How low can the lattice energy of rigid-ion LiVO₃ be, over all crystal structures?

Ions are modelled as classical hard spheres with central point charges: Li⁺ of radius 0.75 Å, V⁵⁺ of radius 0.45 Å and O²⁻ of radius 1.4 Å. Two ions that don't overlap have the energy Z_i Z_j/r, with r in Å, so the unit is e²/(4πε₀ Å), about 14.4 eV. The radii only define a model, which needn't reproduce a real compound. Bound E₀, the infimum of the Ewald energy per formula unit over all periodic arrangements with the composition LiVO₃, at any density and with any cell.

Bounds are rounded outwards (lower ones down, upper ones up). Gaps come from the printed bounds.

Onsager spreads each charge over its ion's surface. By Newton's theorem no pair energy changes, and the total with the self-energies Z²/(2R) is a nonnegative field energy. So E₀ ≥ −(1/0.75 + 25/0.45 + 12/1.4)/2 ≈ −(1.3333 + 55.5556 + 8.5714)/2 ≥ −32.8. Shells of like sign may overlap, since that only lowers their repulsion. So the cations' shells can grow by δ if the anions' shrink by δ. The best δ solves 1/(0.75 + δ)² + 25/(0.45 + δ)² = 12/(1.4 − δ)², and δ = 0.65 gives E₀ ≥ −(1/1.4 + 25/1.1 + 12/0.75)/2 ≈ −(0.7143 + 22.7273 + 16)/2 ≥ −19.73.

The contact distances are Li–Li 1.5, Li–V 1.2, Li–O 2.15, V–V 0.9, V–O 1.85, O–O 2.8, and the radius ratios are 0.54 and 0.32. Each structure type (or its antitype) below has its free parameters tuned within a range and is shrunk until ions touch. Only the nearest shells are listed.
type | O around Li | O around V | touching, to 0.5% | volume (Å³) | E, at most
tilted perovskite (c/a = 2.58) | 3 at 2.15, 6 at 2.80 | 6 at 1.98, 6 at 3.92 | Li–O, O–O | 56.1 | −14.87
cubic perovskite | 12 at 2.80, 24 at 4.85 | 6 at 1.98, 24 at 4.43 | O–O | 62.1 | −14.78
ilmenite (c/a = 3.28) | 3 at 2.17, 3 at 2.29 | 3 at 1.85, 3 at 2.14 | V–O, O–O | 54.9 | −14.34
BaNiO₃ (c/a = 0.7) | 6 at 3.23, 6 at 3.35 | 6 at 1.99, 6 at 3.86 | O–O | 89.8 | −13.14
The first is R-3c (hexagonal axes) with a = 5.319 and c/a = 2.58, Li at (0, 0, 1/4), V at (0, 0, 0), O at (0.405, 0, 1/4).
The tilted perovskite type lies 4.86 above the better smearing bound. No shells overlap in it, so all of that is field energy.

More generally, replace each pair energy by a smooth h_ij(r) that is no larger beyond contact. If the matrix of Fourier transforms ĥ_ij(k) is positive semidefinite, the sum of h over all pairs and self-pairs is a sum of squares over k, so E₀ ≥ −[h_LiLi(0) + h_VV(0) + 3h_OO(0)]/2. A semidefinite program takes h_ij as a Gaussian-smoothed pair energy plus a polynomial in r² times a Gaussian, and interval arithmetic verifies it. Its dual is the relaxed optimum, a set of neighbour shells (uncertified, and counted only above 0.02 neighbours) that no crystal need have. Gaps are relative to the best lattice energy found.
method | O touching Li | O touching V | h_LiLi(0), h_VV(0), h_OO(0) | lower bound | gap | seconds (per Gaussian width)
ionic radii | – | – | 1.333, 55.556, 2.857 | −32.8 | 121% | –
shifted radii | – | – | 0.7143, 22.7273, 5.3333 | −19.73 | 33% | –
degree 3 | 1.25 | 6.9 | 0.532, 15.833, 5.485 | −16.41 | 10% | 1.4
degree 7 | 1.24 | 6.4 | 0.546, 16.307, 5.075 | −16.04 | 7.9% | 2.4
degree 15 | 1.23 | 6.34 | 0.545, 16.272, 5.066 | −16.01 | 7.7% | 4.9
degree 23 | 1.23 | 6.34 | 0.545, 16.274, 5.066 | −16.01 | 7.7% | 8.6
So −16.01 ≤ E₀ ≤ −14.87.

nearest shells | relaxed optimum | tilted perovskite type
Li around Li | 3.64 at 4.06, 4.66 at 4.96 | 6 at 3.83, 6 at 5.32
V around Li | 1.08 at 3.77, 0.51 at 6.48 | 6 at 3.28, 2 at 3.43
O around Li | 1.23 at 2.15, 4.1 at 4.09 | 3 at 2.15, 6 at 2.80
V around V | 8.87 at 3.49, 5.51 at 4.30 | 6 at 3.83, 6 at 5.32
O around V | 6.34 at 1.85, 25 at 3.79 | 6 at 1.98, 6 at 3.92
O around O | 12.4 at 2.80, 12.5 at 4.25 | 8 at 2.80, 2 at 3.21
Without the hard cores between like charges, the bound falls to −17.67, and the optimum has O–O pairs at 2.00.